Replacing the long-range repulsion in a 12-dot piece of the triangular lattice by a short-range lower bound

The dots, with one orbital each, lie on a triangular grid:

 1   2   3   4   5
   6   7       8
 9  10
  11  12

The 19 nearest-neighbour bonds are 1–2–3–4–5, 6–7, 9–10–11–12, 1–6, 2–6, 2–7, 3–7, 4–8, 5–8, 6–9, 6–10, 7–10, 9–11 and 10–12. The Hamiltonian is H = −t Σ hᵢⱼ + U Σ nᵢ↑nᵢ↓ + Σ Vᵢⱼnᵢnⱼ, where hᵢⱼ = Σσ (c†ᵢσ cⱼσ + h.c.) hops along a bond. Here t = 1 and U = 4, so energies are in units of t. The last sum has each pair of dots once. At r spacings apart, Vᵢⱼ is 1/r rounded to 0.01.

E₀ is the lowest energy of this finite extended Hubbard model with three electrons. How much of the repulsion can a short-range model keep, while staying below it as an operator?

Bounds are rounded outwards (lower ones down, upper ones up), and the uniform repulsion W is rounded down. Errors come from the printed numbers.

Up to one-body terms the repulsion is ½Σᵢⱼ Vᵢⱼnᵢnⱼ, with Vᵢᵢ = U. Some of its rows are:
dot 1: 4.00, 1.00, 0.50, 0.33, 0.25, 1.00, 0.58, 0.28, 0.58, 0.50, 0.38, 0.33
dot 2: 1.00, 4.00, 1.00, 0.50, 0.33, 1.00, 1.00, 0.38, 0.50, 0.58, 0.38, 0.38
dot 3: 0.50, 1.00, 4.00, 1.00, 0.50, 0.58, 1.00, 0.58, 0.38, 0.50, 0.33, 0.38
dot 4: 0.33, 0.50, 1.00, 4.00, 1.00, 0.38, 0.58, 1.00, 0.29, 0.38, 0.28, 0.33
dot 5: 0.25, 0.33, 0.50, 1.00, 4.00, 0.28, 0.38, 1.00, 0.23, 0.29, 0.23, 0.28
dot 6: 1.00, 1.00, 0.58, 0.38, 0.28, 4.00, 1.00, 0.33, 1.00, 1.00, 0.58, 0.50

Put xᵢ = nᵢ − ρᵢ, with ρ = (0.13, 0.25, 0.15, 0.34, 0.29, 0.38, 0.27, 0.27, 0.23, 0.38, 0.2, 0.11) rounded from the density of H's numerical ground state and adjusted so that Σxᵢ = 0; all eigenvalues below are on such neutral vectors. If V − W is positive semidefinite on them, dropping ½x·(V − W)x can only lower the energy. This is Onsager's argument, and it leaves the repulsion W and a one-body potential. The simpler model's ground state, tried in the full H, also gives an upper bound. A uniform on-site W can be as large as V's least eigenvalue, 2.631, whose charge pattern is (0.04, 0.28, −0.51, 0.36, −0.11, −0.46, 0.37, −0.11, 0.33, −0.13, −0.17, 0.10). With W = 2.63, the dropped term's mean in H's numerical ground state is spread over V's eigenvectors as follows.

eigenvalue v | ⟨x²⟩ along it | ½(v − 2.63)⟨x²⟩
2.631 | 0.2554 | 0.0001
2.692 | 0.3086 | 0.010
2.739 | 0.2395 | 0.013
2.811 | 0.1992 | 0.018
2.952 | 0.2606 | 0.042
2.994 | 0.2788 | 0.051
3.285 | 0.2282 | 0.075
3.411 | 0.1706 | 0.067
3.776 | 0.1783 | 0.102
4.736 | 0.1368 | 0.144
5.566 | 0.0468 | 0.069

A small semidefinite program then chooses, for each of three ranges, a W that is positive semidefinite on neutral vectors and makes that mean nearly least, and V − W ⪰ 0 is checked exactly after rounding. The longest-ranged W is not shown. The table has each entry where some W isn't 0.

dot or pair | V | W on-site | W up to one bond
1 | 4.00 | 2.97 | 3.30
2 | 4.00 | 2.68 | 3.24
3 | 4.00 | 2.40 | 3.24
4 | 4.00 | 2.73 | 3.24
5 | 4.00 | 2.98 | 3.51
6 | 4.00 | 2.60 | 3.10
7 | 4.00 | 2.59 | 3.13
8 | 4.00 | 2.94 | 3.37
9 | 4.00 | 2.60 | 3.28
10 | 4.00 | 2.71 | 3.33
11 | 4.00 | 2.78 | 3.45
12 | 4.00 | 2.74 | 3.24
1–2 | 1.00 | 0 | 0.40
1–6 | 1.00 | 0 | 0.30
2–3 | 1.00 | 0 | 0.34
2–6 | 1.00 | 0 | 0.27
2–7 | 1.00 | 0 | 0.25
3–4 | 1.00 | 0 | 0.33
3–7 | 1.00 | 0 | 0.29
4–5 | 1.00 | 0 | 0.45
4–8 | 1.00 | 0 | 0.36
5–8 | 1.00 | 0 | 0.48
6–7 | 1.00 | 0 | 0.24
6–9 | 1.00 | 0 | 0.32
6–10 | 1.00 | 0 | 0.30
7–10 | 1.00 | 0 | 0.31
9–10 | 1.00 | 0 | 0.40
9–11 | 1.00 | 0 | 0.45
10–11 | 1.00 | 0 | 0.46
10–12 | 1.00 | 0 | 0.40
11–12 | 1.00 | 0 | 0.48

Each interacting model's energy is certified by Cholesky factorization in every spin sector, in about 0.06 s. The best determinant found gives −7.551, which is 0.149 above the last row's upper bound. Errors are measured from that bound, as shares of this correlation energy.

W | largest eigenvalue of V − W | dropped term's mean in H's state | Σ⟨nᵢ↑nᵢ↓⟩ in the simpler model | E₀ ≥ | E₀ ≤ | lower bound's error
none (Hartree) | 5.57 | 3.618 | 0.19 | −11.634 | −7.133 | 2640%
uniform on-site | 2.94 | 0.591 | 0.09 | −8.326 | −7.650 | 420%
on-site | 2.79 | 0.486 | 0.09 | −8.231 | −7.637 | 356%
up to one bond | 1.25 | 0.142 | 0.08 | −7.846 | −7.696 | 98%
up to two bonds | 0.40 | 0.047 | 0.07 | −7.748 | −7.700 | 32%
all of V | 0.00 | 0.000 | 0.07 | −7.701 | −7.700 | –

Cutting V off in the fluctuations x, while keeping the one-body potential, isn't safe. Taking U alone or U and the bonds' Vᵢⱼ as W leaves least eigenvalues of −1.37 and −1.51 in V − W, and gives energies of about −6.727 and −7.548, both above E₀.